Slowest relaxation of a stirred mixture of 4 species

N particles react by
2A ⇌ A + B, k = 3 forward, 1 back
2A ⇌ 2B, k = 9 forward, 1 back
A + B ⇌ 2B, k = 3 forward, 1 back
A + D ⇌ B + C, k = 6 forward, 2 back
2C ⇌ C + D, k = 1 forward, 1 back
2C ⇌ 2D, k = 2 forward, 2 back
C + D ⇌ 2D, k = 1 forward, 1 back
at rates k·nn′/N, or k·n(n − 1)/N for like reactants. Bound the master equation's least nonzero decay rate Δ, over all compositions, as N → ∞.

All bounds are rounded outwards (lower ones down, upper ones up). The percentage width comes from the printed bounds.

Write dp/dt = −Hp/N. Detailed balance holds at A:B:C:D = 1:3:2:2, so H is similar to a sum of positive terms hᵢⱼ, one for each pair of particles. It conserves n(C) + n(D). Two particles: H = [[24,−1,−2], [−6,4,−2], [−18,−3,4]] on AA,AB,BB; H = [[6,−2], [−6,2]] on AD,BC; H = [[6,−1,−4], [−2,2,−2], [−4,−1,6]] on CC,CD,DD; and H = 0 on any other pair. So a pair term has norm at most 25.798.

Upper bounds. The fractions obey a′ = −21a² − 2ab − 6ad + 3b² + 2bc, b′ = 21a² + 2ab + 6ad − 3b² − 2bc, c′ = 6ad − 2bc − 5c² + 5d², d′ = −6ad + 2bc + 5c² − 5d². Near an equilibrium, linear observables are eigenfunctions up to an error of order 1/√N, so each nonzero eigenvalue x of the linearized dynamics is at least Δ. Among the species present, its matrix is minus the Jacobian. For absent species it is instead minus the rate matrix of one such particle in that background, which counts as lost when a reaction leaves two of them. A search for equilibria with low x gave these examples. By composition A:B:C:D,
1:3:0:0 has [[24,−8,0,0], [−24,8,0,0], [0,0,3,−3], [0,0,−3,3]]/2, x²(x − 3)(x − 16) = 0, so Δ ≤ 3.
0:0:1:1 has [[3,−1,0,0], [−3,1,0,0], [0,0,5,−5], [0,0,−5,5]], x²(x − 4)(x − 10) = 0, so Δ ≤ 4.
3:9:1:1 has [[75,−25,−9,9], [−75,25,9,−9], [−3,1,14,−14], [3,−1,−14,14]]/7, x²(49x² − 896x + 2728) = 0, so Δ ≤ (64 − 6√38)/7 ≤ 3.860.
1:3:2:2 has [[30,−10,−3,3], [−30,10,3,−3], [−6,2,13,−13], [6,−2,−13,13]]/4, x²(2x² − 33x + 124) = 0, so Δ ≤ (33 − √97)/4 ≤ 5.788.
1:3:4:4 has [[36,−12,−3,3], [−36,12,3,−3], [−12,4,23,−23], [12,−4,−23,23]]/6, x²(3x² − 47x + 176) = 0, so Δ ≤ (47 − √97)/6 ≤ 6.192.

Lower bounds. H² sums products of pair terms that coincide (≥ 0), share one particle (T) or are disjoint (R ≥ 0). If T + tR ≥ κH for n particles and some fixed t, averaging over the n-subsets of N particles gives T + tR(n − 3)/(N − 3) ≥ κH(N − 2)/(n − 2). For large N the left side is at most H², so Δ ≥ κ/(n − 2). For n = 3, κ is the least generalized eigenvalue away from the zero mode. On the classes of connected states on which H acts:
AAA,AAB,ABB,BBB: H = [[72,−2,−2,0], [−18,32,−4,−6], [−54,−12,12,−6], [0,−18,−6,12]], T = [[3474,−140,−106,24], [−1260,542,−56,−78], [−2862,−168,222,−60], [648,−234,−60,114]], κ³ − 74κ² + 1376κ − 7040 = 0, κ = 8.736
AAC,AAD,ABC,ABD,BBC,BBD: H = [[24,0,−1,0,−2,0], [0,36,−2,−1,0,−2], [−6,−12,6,0,−2,0], [0,−6,0,10,−4,−2], [−18,0,−3,−6,8,0], [0,−18,0,−3,0,4]], T = [[0,12,−2,12,−8,0], [12,648,−68,−18,8,−24], [−12,−408,28,24,−12,24], [72,−108,24,60,−40,−12], [−72,72,−18,−60,40,12], [0,−216,36,−18,12,0]], κ(2κ⁴ − 37κ³ − 160κ² + 2132κ + 1152) = 0, κ = −7.842
ACC,ACD,ADD,BCC,BCD,BDD: H = [[6,−1,−4,0,0,0], [−2,8,−2,−4,0,0], [−4,−1,18,0,−2,0], [0,−6,0,10,−1,−4], [0,0,−12,−2,4,−2], [0,0,0,−4,−1,6]], T = [[0,−6,−48,4,8,0], [−12,36,−36,−40,8,16], [−48,−18,216,8,−28,4], [12,−60,24,56,−6,−16], [48,24,−168,−12,20,−4], [0,24,12,−16,−2,0]], κ(17κ⁴ − 236κ³ − 220κ² + 6336κ + 4320) = 0, κ = −4.514
CCC,CCD,CDD,DDD: H = [[18,−2,−4,0], [−6,10,−4,−12], [−12,−4,10,−6], [0,−4,−2,18]], T = [[222,−32,−58,48], [−96,106,−16,−174], [−174,−16,106,−96], [48,−58,−32,222]], (κ − 8)(κ − 10)(κ − 15) = 0, κ = 8
That proves nothing.
For n = 4, t = 1, κ is the least generalized eigenvalue away from the zero mode. On the classes of connected states on which H acts:
AAAA,AAAB,AABB,ABBB,BBBB: H = [[144,−3,−2,0,0], [−36,84,−6,−6,0], [−108,−27,44,−9,−12], [0,−54,−18,24,−12], [0,0,−18,−9,24]], T + R = [[17352,−564,−304,36,24], [−6768,5712,−496,−432,144], [−16416,−2232,1904,−264,−384], [3888,−3888,−528,912,−336], [1944,972,−576,−252,552]], κ = 21.03
the 8 states connected to AAAC: κ = −3.952
the 9 states connected to AACC: κ = −1.404
the 8 states connected to ACCC: κ = 0.2210
CCCC,CCCD,CCDD,CDDD,DDDD: H = [[36,−3,−4,0,0], [−12,24,−6,−12,0], [−24,−9,20,−9,−24], [0,−12,−6,24,−12], [0,0,−4,−3,36]], T + R = [[1104,−132,−160,72,96], [−528,624,−120,−384,288], [−960,−180,560,−180,−960], [288,−384,−120,624,−528], [96,72,−160,−132,1104]], (κ − 20)²(7κ − 236)(11κ − 380) = 0, κ = 20
That proves nothing.

Lower bounds on Δ as n grows. Knabe's version uses only the n-particle gap ε and the pair term's norm, and the other columns are κ/(n − 2):
n | largest matrix | gap ε of H ≥ | Knabe (ε − 25.798)/(n − 2) | t = 0 | t = 1 | t = 100 | seconds
3 | 6 | 3.346 | none | fails (≈ −7.8) | fails (≈ −7.8) | fails (≈ −7.8) | 0.02
4 | 9 | 7.065 | none | fails (≈ −2.0) | fails (≈ −2.0) | fails (≈ −1.9) | 0.03
5 | 12 | 10.38 | none | fails (≈ −0.13) | 0.00559 | 0.775 | 0.06
7 | 20 | 16.61 | none | 1.27 | 1.43 | 1.81 | 0.1
10 | 36 | 25.72 | none | 2.00 | 2.10 | 2.30 | 0.2
15 | 72 | 40.79 | 1.15 | 2.42 | 2.48 | 2.59 | 0.3
25 | 182 | 70.83 | 1.95 | 2.68 | 2.71 | 2.77 | 2

So 2.77 ≤ Δ ≤ 3, a width of 7.7% of the upper bound. A worst state (uncertified) at n = 25, t = 100 has mean composition 24:72:2:2%, against 25:75:0:0% for the best equilibrium above.